A correlation in the Ising antiferromagnet on the medial martini lattice

The infinite medial martini lattice has sites A to F in each cell (x,y). The bonds are A–B, A–C, A–E(1,−1), A–F(0,−1), B–C, B–D, B–E, C–D, C–F, D–E, D–F, E–F(−1,0) and their translates, where a bare letter means cell 0. Each site has a spin + or −, and δᵢⱼ is 1 for equal spins and 0 otherwise. The Boltzmann weight has a factor (2/3)^δᵢⱼ for each bond. Up to a shift of the energy's zero, that is H = −ΣJσᵢσⱼ with βJ = −0.203. Bound ⟨δᵢⱼ⟩ on sites B and C, averaged over the lattice's symmetries, in any periodic Gibbs state.

Bounds are rounded outwards (lower ones down, upper ones up), and the gaps between them come from the printed numbers.

Averaging over lattice symmetries and reversing all spins keeps a state Gibbs. In a Gibbs state any finite set of free sites has Boltzmann probabilities given its boundary (the Dobrushin–Lanford–Ruelle equations), but the boundary's distribution is unknown. So any quantity's average lies between its least and greatest conditional mean, and terms that average to zero by symmetry may be added to it first. The tables give these conditional means, with one boundary state for each distinct row of means, and in each ⟨X⟩ is the wanted average.

Let site 0 = B be free, with the boundary 1 = A, 2 = C, 3 = D, 4 = E. Take X = (δ₀₂ + δ₀₃)/2 and Y = δ₂₃. By symmetry ⟨X⟩ = ⟨Y⟩.
boundary | odds +:− | X | Y | X − (1/4)(X − Y)
++++ | 16:81 | 16/97 | 1 | 145/388
+++− | 4:9 | 4/13 | 1 | 0.481
++−+ | 4:9 | 1/2 | 0 | 0.375
+−−+ | 1:1 | 1/2 | 1 | 0.625
X − (1/4)(X − Y) is least at ++++, so ⟨X⟩ ≥ 145/388. X is greatest at ++−+ and +−−+, so ⟨X⟩ ≤ 1/2.

Let sites 0 = B and 1 = C be free, with the boundary 2 = A, 3 = D, 4 = E, 5 = F. Take X = δ₀₁ and Y = (δ₀₃ + δ₁₃)/2. By symmetry ⟨X⟩ = ⟨Y⟩.
boundary | odds ++:+−:−+:−− | X | Y | X − (8/25)(X − Y) | X − (8/27)(X − Y)
++++ | 64:324:324:729 | 0.550 | 0.269 | 0.460 | 0.467
+++− | 16:36:81:81 | 97/214 | 149/428 | 0.420 | 0.422
++−− | 4:9:9:9 | 13/31 | 13/31 | 0.4194 | 0.419
+−++ | 4:9:9:9 | 13/31 | 18/31 | 0.471 | 391/837
+−+− | 4:4:9:4 | 8/21 | 1/2 | 44/105 | 0.416
X − (8/25)(X − Y) is least at +−+−, so ⟨X⟩ ≥ 44/105. X − (8/27)(X − Y) is greatest at +−++, so ⟨X⟩ ≤ 391/837.

Let sites 0 = A and 1 = B be free, with the boundary 2 = C, 3 = E(1,−1), 4 = F(0,−1), 5 = D, 6 = E. Take X = δ₁₂, Y = (δ₁₅ + δ₂₅)/2, V = δ₀₅ and W = δ₂₆. By symmetry ⟨X⟩ = ⟨Y⟩ and ⟨V⟩ = ⟨W⟩.
boundary | odds ++:+−:−+:−− | X | Y | V | W | X − (23/57)(X − Y) − (5/66)(V − W) | X − (3/19)(X − Y) − (5/34)(V − W)
+++++ | 64:324:324:729 | 0.269 | 0.635 | 0.269 | 1 | 0.472 | 0.434
++++− | 16:36:81:81 | 97/214 | 311/428 | 26/107 | 0 | 0.545 | 0.4607
+++−+ | 16:36:81:81 | 97/214 | 117/428 | 81/107 | 1 | 0.3991 | 0.4606
+++−− | 16:16:81:36 | 97/149 | 26/149 | 117/149 | 0 | 0.3992 | 0.460
++−++ | 16:81:36:81 | 26/107 | 133/214 | 97/214 | 1 | 0.437 | 0.383
++−+− | 4:9:9:9 | 13/31 | 22/31 | 13/31 | 0 | 0.505 | 0.404
++−−+ | 4:9:9:9 | 13/31 | 9/31 | 18/31 | 1 | 0.3991 | 0.4607
++−−− | 4:4:9:4 | 13/21 | 4/21 | 13/21 | 0 | 0.3992 | 0.460
+−−++ | 16:81:16:36 | 32/149 | 181/298 | 97/149 | 1 | 0.400 | 0.328
+−−+− | 4:9:4:4 | 8/21 | 29/42 | 13/21 | 0 | 0.459 | 0.339
+−−−+ | 4:9:4:4 | 8/21 | 13/42 | 8/21 | 1 | 0.3990 | 3125/6783
+−−−− | 9:9:9:4 | 18/31 | 13/62 | 13/31 | 0 | 0.3992 | 0.460
X − (23/57)(X − Y) − (5/66)(V − W) is least at +−−−+, so ⟨X⟩ ≥ 0.3990. X − (3/19)(X − Y) − (5/34)(V − W) is greatest at +−−−+, so ⟨X⟩ ≤ 3125/6783.

Let sites 0 = A, 1 = B and 2 = C be free, with the boundary 3 = E(1,−1), 4 = F(0,−1), 5 = D, 6 = E, 7 = F. Take X = δ₁₂, Y = (δ₁₅ + δ₂₅)/2, V = (δ₀₆ + δ₀₇)/2 and W = δ₆₇. By symmetry ⟨X⟩ = ⟨Y⟩ and ⟨V⟩ = ⟨W⟩.
boundary | X | Y | V | W | X − (15/47)(X − Y) + (1/74)(V − W) | X − (9/29)(X − Y) + (2/47)(V − W)
+++++ | 71/152 | 0.3646 | 0.3646 | 1 | 0.4258 | 0.408
++++− | 0.405 | 0.449 | 1/2 | 0 | 0.426 | 0.440
+++−− | 13/31 | 214/403 | 9/13 | 1 | 0.451 | 0.441
++−++ | 13/31 | 189/403 | 4/13 | 1 | 0.426 | 0.405
++−+− | 129/298 | 233/596 | 1/2 | 0 | 0.426 | 0.44114
++−−− | 77/149 | 4/13 | 0.744 | 1 | 0.447 | 0.441
+−+++ | 0.493 | 0.335 | 0.564 | 1 | 0.437 | 0.425
+−++− | 13/31 | 13/31 | 1/2 | 0 | 0.426 | 0.441
+−+−− | 13/31 | 1/2 | 1/2 | 1 | 0.438 | 0.423
X − (15/47)(X − Y) + (1/74)(V − W) is least at +++++, so ⟨X⟩ ≥ 0.4258. X − (9/29)(X − Y) + (2/47)(V − W) is greatest at ++−+−, so ⟨X⟩ ≤ 0.4412.

Using every such identity gives a linear program for the boundary states' probabilities. Each row below adds one set of free sites, which replaces any that it contains. Gaps are relative to |⟨δᵢⱼ⟩ − 1/2|, the distance from random states, which is 0.0679 at the last row's midpoint.
region added | unknowns | ⟨δᵢⱼ⟩ ≥ | ⟨δᵢⱼ⟩ ≤ | gap | time
each single site | 12 | 0.374 | 0.500 | 186% | 0.01 s
B, C | 12 | 0.419 | 0.468 | 72% | <0.01 s
E(1,−1), A | 16 | 0.419 | 0.457 | 56% | 0.01 s
A, B | 32 | 0.425 | 0.438 | 19% | 0.02 s
B, C, D | 28 | 0.425 | 0.438 | 19% | 0.02 s
A, B, C | 22 | 0.425 | 0.438 | 19% | 0.02 s
A, B, C, D | 16 | 0.425 | 0.438 | 19% | 0.01 s
A, B, C, D, E | 20 | 0.4303 | 0.4344 | 6.0% | 0.01 s
A, B, C, D, E, F | 20 | 0.4309 | 0.4344 | 5.2% | 0.01 s
B(0,−1), C(0,−1), D(0,−1), F(0,−1), A, B, C | 42 | 0.43182 | 0.43233 | 0.75% | 0.04 s

In row 10, the range is [0.4302, 0.4376] from one region and its own symmetries alone, the same with identities between single sites and [0.4318, 0.4324] with those between pairs. With the weight (2/3)^(δᵢⱼ) changed to w^(δᵢⱼ), row 10 gives [0.3921, 0.3988] at w = 1/3, [0.4088, 0.4115] at w = 1/2, [0.4553, 0.4555] at w = 4/5 and [0.4708, 0.4709] at w = 7/8.